Which of these steps are valid? Checking proposed lower bounds for the ²D° energy of Fe²¹⁺

In Fe²¹⁺, N = 5 electrons move around a fixed nucleus of charge Z = 26. In atomic units their nonrelativistic Hamiltonian is H = Σ h_i + Σ 1/r_ij, with h = −½∇² − Z/r and the second sum over the 10 pairs. We bound E, the lowest energy with total spin S = 1/2, orbital angular momentum L = 2 and odd parity, in the continuum and not just in a basis set. H conserves those and the z components of S and L, so we fix them all. States and levels of H always mean those of this sector. Working is shown rounded, but the final bounds have been verified in interval arithmetic from the exact integrals. Bounds on E are rounded outwards, and other bounds may be too. Some working uses unrounded values, so its last digits may not match, and a number printed as zero may only be small.

Shells and pairs
The levels of h are −Z²/2n², which is −338 for the K shell (1s) and −84.5 for the L shell (2s and 2p). Call everything orthogonal to them external, or X. There h ≥ −Z²/18 = −37.6. The lowest occupation of the shells is K²L³, with a one-electron energy of −(11/8)Z² = −929.5. Its only ²D° term comes from the configuration 1s² 2p³. Call it Φ. Here are the hydrogenic pair states, with the mean number of pairs that Φ has in each.
pair | number | ⟨r₁₂⟩ | ⟨1/r₁₂⟩
1s² ¹S | 1 | 0.08413 | 16.25
1s2s ¹S | 0 | 0.2373 | 6.027
1s2s ³S | 0 | 0.2408 | 4.886
1s2p ¹P° | 3/2 | 0.1965 | 6.757
1s2p ³P° | 9/2 | 0.2070 | 5.869
2s² ¹S | 0 | 0.3256 | 3.910
2s2p ¹P° | 0 | 0.2587 | 4.977
2s2p ³P° | 0 | 0.3425 | 3.453
2p² ¹S | 0 | 0.2628 | 5.637
2p² ³P | 3/2 | 0.2776 | 4.266
2p² ¹D | 3/2 | 0.2717 | 4.814
The pairs 2s² ¹S and 2p² ¹S have the same symmetry. The element between them is 0.07260 for r₁₂.

The upper bound
Summed over the pairs, the repulsion is 16.25 + (3/2)·6.757 + (9/2)·5.869 + (3/2)·4.266 + (3/2)·4.814 = 66.4, so the hydrogenic state has the energy −863.1. With Z − q in place of Z in its orbitals, it has −(11/8)(Z² − q²) + 2.554(Z − q). That is least at q = 0.929, and gives E ≤ −864.2. Hydrogenic orbitals with the separate charges 25.6 for 1s and 23.6 for 2p give E ≤ −865.2.

A valid lower bound to start from
Bazley's inequality says that 1/r₁₂ ≥ Π(Π r₁₂ Π)⁻¹Π for any projector Π on pair states. For each pair we may choose Π according to where the other electrons are, since that commutes with everything that acts on the pair. Take Π to project on the KK, KL or LL pair states, whichever makes the number of K electrons 2. The resulting Hamiltonian conserves the occupation of the shells. With two K electrons, each pair within the K and L shells keeps a repulsion of 1/⟨r₁₂⟩. The exception is 2s² ¹S with 2p² ¹S, whose 2 × 2 matrix has to be inverted. That gives them 3.273 and 4.055, with −0.9044 between them. All other pairs keep nothing.

Φ keeps a repulsion of 11.89 + (3/2)·5.090 + (9/2)·4.831 + (3/2)·3.602 + (3/2)·3.681 = 52.2, which gives an energy of −877.3. Each other occupation that occurs in the sector has a floor under its energy.
occupation | one-electron energy ≥ | lowest term | repulsion kept | floor
K²L²X | −882.6 | 1s² 2s² with 1s² 2p² ¹S | 31.6 | −850.9
K²LX² | −835.6 | 1s² 2s ²S | 20.2 | −815.4
Of the remaining occupations that symmetry doesn't rule out, K²X³ has the lowest floor, −776.8.
So −877.4 ≤ E ≤ −865.2. Here, as exercises, are some proposals for other steps that a proof might take. We set them knowing the answers, and any of them may be wrong on purpose. An operator inequality has to hold in every state, so one test function can refute it, but only an argument can confirm it.

Proposal 1
Use Onsager's inequality, Σ 1/r_ij ≥ Σ (w∗σ)(r_i) − ½∫σ(w∗σ) − Nw(0)/2 for any charge σ, with w(r) = (1 − r/0.3)/0.075 for r < 0.3, and 0 beyond.
Check: This w is at most 1/r. The argument also needs the w-energy of the electrons minus σ to be nonnegative, so the Fourier transform of w must be nonnegative. Its transform is a positive multiple of (2 − 2 cos u − u sin u)/u⁴, where u = 0.3k. That is negative at k = 25, so the argument is false.

Proposal 2
Turn a pair term into a one-electron term. If there are n L electrons, the number of pairs among them is at least 1.5n − 1.
Check: There are n(n − 1)/2 pairs. In Φ that is 3, against 3.5. Completing the square for any real n would need the constant 2²/2 = 2. But n is a whole number, and 1.5n − n(n − 1)/2 is then at most 2, which it reaches at n = 2. So the step is false.

Proposal 3
The same floors, taken over all terms, show that the ground-state energy of Fe²²⁺ is at least −813.4. Sum that over the 5 ways of leaving one electron out, and divide by 4. That gives E ≥ −1016.8.
Check: The sum has each h four times, and each pair's repulsion three times. After dividing, it is H less 1/4 of the repulsion, which is below H. So the step is valid. But the bound would be sharp only if every four electrons included two K electrons, as if the K shell held 5/2.

Proposal 4
Raise the floor under external p electrons. Count the p orbitals χ with radial part r² exp(−6.1r) along with the K and L shells. Then every p orbital orthogonal to all of these has ⟨h⟩ ≥ −21.1.
Check: Made orthogonal to 2p, χ has the weight 0.906 in 3p, at −37.6, and 0.092 in 4p, at −21.1. The combination of those two that is orthogonal to χ has ⟨h⟩ = −(0.092·37.6 + 0.906·21.1)/0.998 = −22.6. So the step is false. In the other direction, an orbital orthogonal to χ has a weight of at most 1 − 0.906 in 3p, and the rest is at −21.1 or above. So ⟨h⟩ ≥ −22.7 is valid.

Proposal 5
Remove the angles, with 1/r₁₂ ≥ 0.45/max(r₁, r₂).
Check: The mean of 1/r₁₂ over directions is 1/max(r₁, r₂), which has the sum 68.3 in Φ. But the inequality has to hold in every direction. With the electrons on opposite sides at the same radius r, it needs 1/2r ≥ 0.45/r. That is the worst case, since r₁₂ ≤ r₁ + r₂ ≤ 2 max(r₁, r₂). So the step is valid, but it keeps only 0.45·68.3 = 30.7 in Φ.

Proposal 6
Use the screened 2p orbitals of charge 23.6, with projector p, in place of the hydrogenic ones. For l = 1, bound the one-electron operator by h ≥ −84.73p − 47(1 − p).
Check: In the screened orbital itself ⟨h⟩ = −83.78, so no harm shows there. But h couples it to other orbitals. Its squared overlap with the true 2p is [4·23.6·26/49.6²]⁵ = 0.9883. In the true orbital the left side is −84.50, and the right side is −84.73·0.9883 − 47·0.0117 = −84.29. So the step is false. To find a valid coefficient, note that h + 47 has one negative level with l = 1, and that the next level of h is −37.56. So the mean of its inverse in the screened orbital is at most G = −0.9883/37.50 + 0.0117/9.44 = −0.02512. Since that is negative, h + 47 ≥ p/G. Any coefficient of p up to −47 + 1/G = −86.81 is therefore valid.

Proposal 7
Give both ψ = 2p² ³P and the excited pair ψ′ = 2p3p ³P some repulsion, with 1/r₁₂ ≥ 3.25|ψ⟩⟨ψ| + 1.3|ψ′⟩⟨ψ′|.
Check: The mean distances are 0.2776 and 0.5180, whose inverses are 3.60 and 1.93, so each term would be valid alone. But the two states have the same symmetry, and r₁₂ has an element of size 0.0746 between them. The sum is valid exactly if the 2 × 2 matrix of r₁₂ is at most diag(1/3.25, 1/1.3). The diagonal margins are 0.0300 and 0.251, and their geometric mean, 0.0869, has to be at least that element. So the step is valid. The second coefficient could go up to 1.42.